Casimir bounds for a Heisenberg magnet on a graph of ten sites and 13 bonds

Site i has spin sᵢ and spin vector Sᵢ (ħ = 1). Enclose the lowest eigenvalue E₀ of
  (a) H = S₁·S₂ + S₁·S₃ + S₂·S₄ + S₂·S₅ + S₃·S₅ + S₃·S₆ + S₄·S₇ + S₅·S₇ + S₅·S₈ + S₆·S₈ + S₇·S₉ + S₈·S₉ + S₉·S₁₀, with all spins 1/2
  (b) H = 3S₁·S₂ + 4S₁·S₃ + 3S₂·S₄ + 5S₂·S₅ + 5S₃·S₅ + 4S₃·S₆ + 5S₄·S₇ + 5S₅·S₇ + 3S₅·S₈ + 3S₆·S₈ + 4S₇·S₉ + 5S₈·S₉ + 5S₉·S₁₀, with all spins 1/2

Bounds are rounded outwards (lower ones down, upper ones up). Percentages come from the rounded numbers as printed.

(a) Giving each term its own lowest eigenvalue, E₀ ≥ −39/4. Larger blocks can do better, and the addition of angular momenta solves some of them.

If the spins of two groups of sites add up to p ≥ q, the scalar product of their spin vectors is at least −q(p + 1). Allowing stars (a site with some of its neighbours), write H as the sum of the left sides in
  S₉·S₁₀ ≥ −(1/2)·(3/2) = −3/4
  S₂·(S₁ + S₄ + S₅) ≥ −(1/2)·(5/2) = −5/4
  S₃·(S₁ + S₅ + S₆) ≥ −5/4
  S₇·(S₄ + S₅ + S₉) ≥ −5/4
  S₈·(S₅ + S₆ + S₉) ≥ −5/4
So E₀ ≥ −23/4 = −5.75. Allowing bipartite blocks (two groups with every bond between them) gains nothing.

For an upper bound, take a + b + c + d, where a = (1,2)(3,5)(4,7)(6,8)(9,10), b = (1,3)(2,4)(5,7)(6,8)(9,10), c = (1,2)(3,6)(4,7)(5,8)(9,10), d = (1,3)(2,5)(4,7)(6,8)(9,10) are products of singlets (↑↓ − ↓↑)/√2. Between two of them, Sᵢ·Sⱼ is −3/4 or 3/4 times the overlap if their bonds link i to j in an odd or even number of steps, and otherwise 0. So
  ⟨a|H|a⟩ = (3/4)(−1 − 1 − 1 − 1 − 1) = −15/4
  ⟨a|b⟩ = 1/4, ⟨a|H|b⟩ = (3/16)(−1 − 1 − 1 − 1 − 1 − 1 − 1 − 1 − 1) = −27/16
  ⟨a|c⟩ = 1/2, ⟨a|H|c⟩ = (3/8)(−1 − 1 − 1 − 1 − 1 − 1 − 1) = −21/8
  ⟨a|d⟩ = 1/2, ⟨a|H|d⟩ = (3/8)(−1 − 1 − 1 − 1 − 1 − 1 − 1) = −21/8
  ⟨b|H|b⟩ = (3/4)(−1 − 1 − 1 − 1 − 1) = −15/4
  ⟨b|c⟩ = 1/8, ⟨b|H|c⟩ = (3/32)(−1 − 1 − 1 − 1 − 1 − 1 − 1 − 1 − 1 − 1 − 1) = −33/32
  ⟨b|d⟩ = 1/2, ⟨b|H|d⟩ = (3/8)(−1 − 1 − 1 − 1 − 1 − 1 − 1) = −21/8
  ⟨c|H|c⟩ = (3/4)(−1 − 1 − 1 − 1 − 1) = −15/4
  ⟨c|d⟩ = 1/4, ⟨c|H|d⟩ = (3/16)(−1 − 1 − 1 − 1 − 1 − 1 − 1 − 1 − 1) = −27/16
  ⟨d|H|d⟩ = (3/4)(−1 − 1 − 1 − 1 − 1) = −15/4
and ⟨H⟩ = [−15/4 + 2·(−27/16) + 2·(−21/8) + 2·(−21/8) − 15/4 + 2·(−33/32) + 2·(−21/8) − 15/4 + 2·(−27/16) − 15/4]/[1 + 2·(1/4) + 2·(1/2) + 2·(1/2) + 1 + 2·(1/8) + 2·(1/2) + 1 + 2·(1/4) + 1] = −211/44 ≤ −4.7954.

Hence −5.75 ≤ E₀ ≤ −4.7954, a gap of 20% of the trial energy's depth below the spectrum's mean (at 0). Numerically (uncertified) E₀ ≈ −5.2428, so the lower bound has 53% of the slack.

(b) Term by term, E₀ ≥ −81/2.

Allowing stars, write H as the sum of the left sides in
  2S₄·S₇ ≥ −2·(1/2)·(3/2) = −3/2
  3S₉·S₁₀ ≥ −3·(1/2)·(3/2) = −9/4
  3S₂·(S₁ + S₄ + S₅) ≥ −3·(1/2)·(5/2) = −15/4
  S₃·(S₁ + S₆) ≥ −(1/2)·2 = −1
  3S₃·(S₁ + S₅ + S₆) ≥ −15/4
  2S₅·(S₂ + S₃ + S₇ + S₈) ≥ −2·(1/2)·3 = −3
  3S₇·(S₄ + S₅ + S₉) ≥ −15/4
  2S₈·(S₆ + S₉) ≥ −2·(1/2)·2 = −2
  S₈·(S₅ + S₆ + S₉) ≥ −5/4
  S₉·(S₈ + S₁₀) ≥ −1
  S₉·(S₇ + S₈ + S₁₀) ≥ −5/4
The shared terms add up: 2 + 3 = 5 for S₄·S₇, S₅·S₇; 3 + 1 + 1 = 5 for S₉·S₁₀; 3 + 2 = 5 for S₂·S₅, S₃·S₅; 1 + 3 = 4 for S₁·S₃, S₃·S₆; 2 + 1 = 3 for S₅·S₈, S₆·S₈; 3 + 1 = 4 for S₇·S₉; 2 + 1 + 1 + 1 = 5 for S₈·S₉. So E₀ ≥ −49/2 = −24.5. Allowing bipartite blocks gains nothing.

For an upper bound, take 3a + 4b + 3c − 2d, where a = (1,2)(3,6)(4,7)(5,8)(9,10), b = (1,3)(2,5)(4,7)(6,8)(9,10), c = (1,3)(2,4)(5,7)(6,8)(9,10), d = (1,8)(2,6)(3,5)(4,7)(9,10). So
  ⟨a|H|a⟩ = (3/4)(−3 − 4 − 5 − 3 − 5) = −15
  ⟨a|b⟩ = 1/4, ⟨a|H|b⟩ = (3/16)(−3 − 4 − 5 − 5 − 4 − 5 − 3 − 3 − 5) = −111/16
  ⟨a|c⟩ = 1/8, ⟨a|H|c⟩ = (3/32)(−3 − 4 − 3 − 5 − 5 − 4 − 5 − 5 − 3 − 3 − 5) = −135/32
  ⟨a|d⟩ = −1/4, ⟨a|H|d⟩ = (−3/16)(−3 − 4 − 5 − 5 − 4 − 5 − 3 − 3 − 5) = 111/16
  ⟨b|H|b⟩ = (3/4)(−4 − 5 − 5 − 3 − 5) = −33/2
  ⟨b|c⟩ = 1/2, ⟨b|H|c⟩ = (3/8)(−4 − 3 − 5 − 5 − 5 − 3 − 5) = −45/4
  ⟨b|d⟩ = −1/4, ⟨b|H|d⟩ = (−3/16)(−3 − 4 − 5 − 5 − 4 − 5 − 3 − 3 − 5) = 111/16
  ⟨c|H|c⟩ = (3/4)(−4 − 3 − 5 − 3 − 5) = −15
  ⟨c|d⟩ = −1/8, ⟨c|H|d⟩ = (−3/32)(−3 − 4 − 3 − 5 − 5 − 4 − 5 − 5 − 3 − 3 − 5) = 135/32
  ⟨d|H|d⟩ = (3/4)(−5 − 5 − 5) = −45/4
and ⟨H⟩ = [9·(−15) + 24·(−111/16) + 18·(−135/32) − 12·(111/16) + 16·(−33/2) + 24·(−45/4) − 16·(111/16) + 9·(−15) − 12·(135/32) + 4·(−45/4)]/[9 + 24·(1/4) + 18·(1/8) − 12·(−1/4) + 16 + 24·(1/2) − 16·(−1/4) + 9 − 12·(−1/8) + 4] = −7127/356 ≤ −20.0196.

Hence −24.5 ≤ E₀ ≤ −20.0196, a gap of 22% of the trial energy's depth below the spectrum's mean (at 0). Numerically E₀ ≈ −21.8756, so the lower bound has 59% of the slack.